Magnetization steps of spins 1 on a polyhedron of 8 triangles and 6 quadrilaterals

All 12 sites have spin s = 1. H = Σ J Sᵢ·Sⱼ over 24 bonds:
J = 1 on the path 1–2–…–12, 1–3, 1–5, 2–5, 2–10, 3–6, 3–9, 4–6, 5–11, 7–9, 7–11, 7–12, 8–10, 10–12
Bound the lowest energy E(S) of each total spin. With M the total Sᶻ, which M are provably the ground state's in H − hM?

Bounds on E(S) are rounded outwards (lower ones down, upper ones up), and the largest ε is rounded up. Gaps, steps and percentages come from the printed numbers.

The polarized state has E(12) = 24×1 = 24. A magnon Σ uᵢS⁻ᵢ lowers this by ε if εuᵢ = Σⱼ J sⱼ(uᵢ − uⱼ). Here Σⱼ J sⱼ is 3 on {1,4,8,12}, 4 on {2,6,9,11} and 5 on {3,5,7,10}, which leads to ε(ε − 4)²(ε² − 8ε + 13)²(ε² − 12ε + 33)(ε³ − 12ε² + 41ε − 32) = 0. The largest ε is the top root of ε² − 12ε + 33, just under 7.7321. With each spin split into 2s spins 1/2, magnons are bosons whose hard cores and SᶻSᶻ repulsion (J > 0) only raise the energy, so E(12 − k) ≥ 24 − 7.7321k, and ε is the saturation field.

For S = 4, split H − M into solvable pieces and their symmetry images, whose minima add up to a lower bound. S(A) sums the spins on the sites A, and a ⊗ b → c gives the sizes of two spins and of their sum. M′ is a piece's own M:
  0.25 S₃·S(1,4,9) is least at 1 ⊗ 3 → 2: 0.25×(−4) = −1; likewise S₅·S(1,4,11), S₇·S(6,8,12) and S₁₀·S(2,8,12)
  0.25 S₃·S(1,2,4,6,9) is least at 1 ⊗ 5 → 4: 0.25×(−6) = −1.5; likewise S₅·S(1,2,4,6,11), S₇·S(6,8,9,11,12) and S₁₀·S(2,8,9,11,12)
  0.25 S(1,2,3)² − 0.5M′ is least at spin 0: 0.25×0 − 0.5×0 = 0 [8 images]
  0.25 S(2,9)·S(3,10) is least at 2 ⊗ 2 → 0: 0.25×(−6) = −1.5; likewise S(2,11)·S(5,10), S(3,7)·S(6,9) and S(5,7)·S(6,11)
Bonds in several pieces get their full J: 2×0.5 = 1 on 1–2; 0.5 + 2×0.25 = 1 on 1–3, 2–3; 4×0.25 = 1 on 2–10 (and bonds equivalent by symmetry). The pieces' fields total 2×0.5 = 1 on every site. Subtract the squares' s(s+1) terms, 12. The sum is −4×1 − 4×1.5 − 4×1.5 − 12 = −28, so at M = S, E(S) ≥ −28 + S.

A moment bound minimizes ⟨H⟩ requiring only ⟨O†O⟩ ≥ 0 for spin polynomials O of a given degree, and that S² acts as S(S+1) in the moments used. From degree 2 it also uses two facts about a sector's lowest state: ⟨[H, Sᵢ·Sⱼ×Sₖ]⟩ = 0, and ⟨[O, [H, O]]⟩ ≥ 0 for O = Σ c Sᵢ·Sⱼ. At S = 4 the sizes are 15 (<0.1 s) and 360 (0.5 s) moments. Certified bounds on E(S), with the pieces retuned for each S:
S | multiplets | magnons ≥ | pieces ≥ | degree 1 ≥ | degree 2 ≥ | trial ≤
11 | 11 | 16.267 | 16.000 | −1.392 | 16.103 | 16.268
10 | 66 | 8.535 | 8.000 | −8.201 | 8.924 | 9.162
9 | 274 | 0.803 | 0.833 | −14.354 | 2.443 | 2.720
8 | 869 | −6.929 | −6.334 | −19.861 | −3.346 | −3.060
7 | 2211 | −14.661 | −11.334 | −24.733 | −8.457 | −8.186
6 | 4642 | −22.393 | −16.334 | −28.979 | −12.903 | −12.669
5 | 8162 | −30.125 | −20.600 | −31.997 | −16.698 | −16.519
4 | 12,078 | −37.857 | −24.000 | −31.860 | −19.803 | −19.754
3 | 14,938 | −45.589 | −25.000 | −31.515 | −20.099 | −19.714
2 | 15,026 | −53.321 | −26.000 | −30.946 | −20.145 | −19.585
1 | 11,298 | −61.054 | −27.000 | −30.121 | −19.972 | −19.328
0 | 4213 | −68.786 | −28.000 | −28.560 | −19.552 | −18.891

Relative to the spectrum's width, about 24 + 19.754 = 43.754, the worst gaps to the trial energies are 114% for magnons (at S = 0), 21% for pieces (at S = 0), 40% for degree 1 (at S = 11) and 1.5% for degree 2 (at S = 0).

M = S is lowest wherever its trial energy − hS is below the lower bound − hS′ of every other spin S′. That proves these steps below saturation:
  M = 4 between h = −19.754 + 20.099 = 0.345 and −16.698 + 19.754 = 3.056
  M = 5 between h = −16.519 + 19.803 = 3.284 and −12.903 + 16.519 = 3.616
  M = 6 between h = −12.669 + 16.698 = 4.029 and −8.457 + 12.669 = 4.212
  M = 7 between h = −8.186 + 12.903 = 4.717 and −3.346 + 8.186 = 4.84
  M = 8 between h = −3.06 + 8.457 = 5.397 and 2.443 + 3.06 = 5.503
  M = 9 between h = 2.72 + 3.346 = 6.066 and 8.924 − 2.72 = 6.204
  M = 10 between h = 9.162 − 2.443 = 6.719 and 16.267 − 9.162 = 7.105
  M = 11 between h = 16.268 − 8.924 = 7.344 and 24 − 16.268 = 7.732
The widest of these, at 1/3 of the full M, spans 35% of the saturation field. With the upper and lower bounds swapped, the same test shows that S = 0 is never lowest at any h ≥ 0. The table leaves M = 1, 2 and 3 undecided.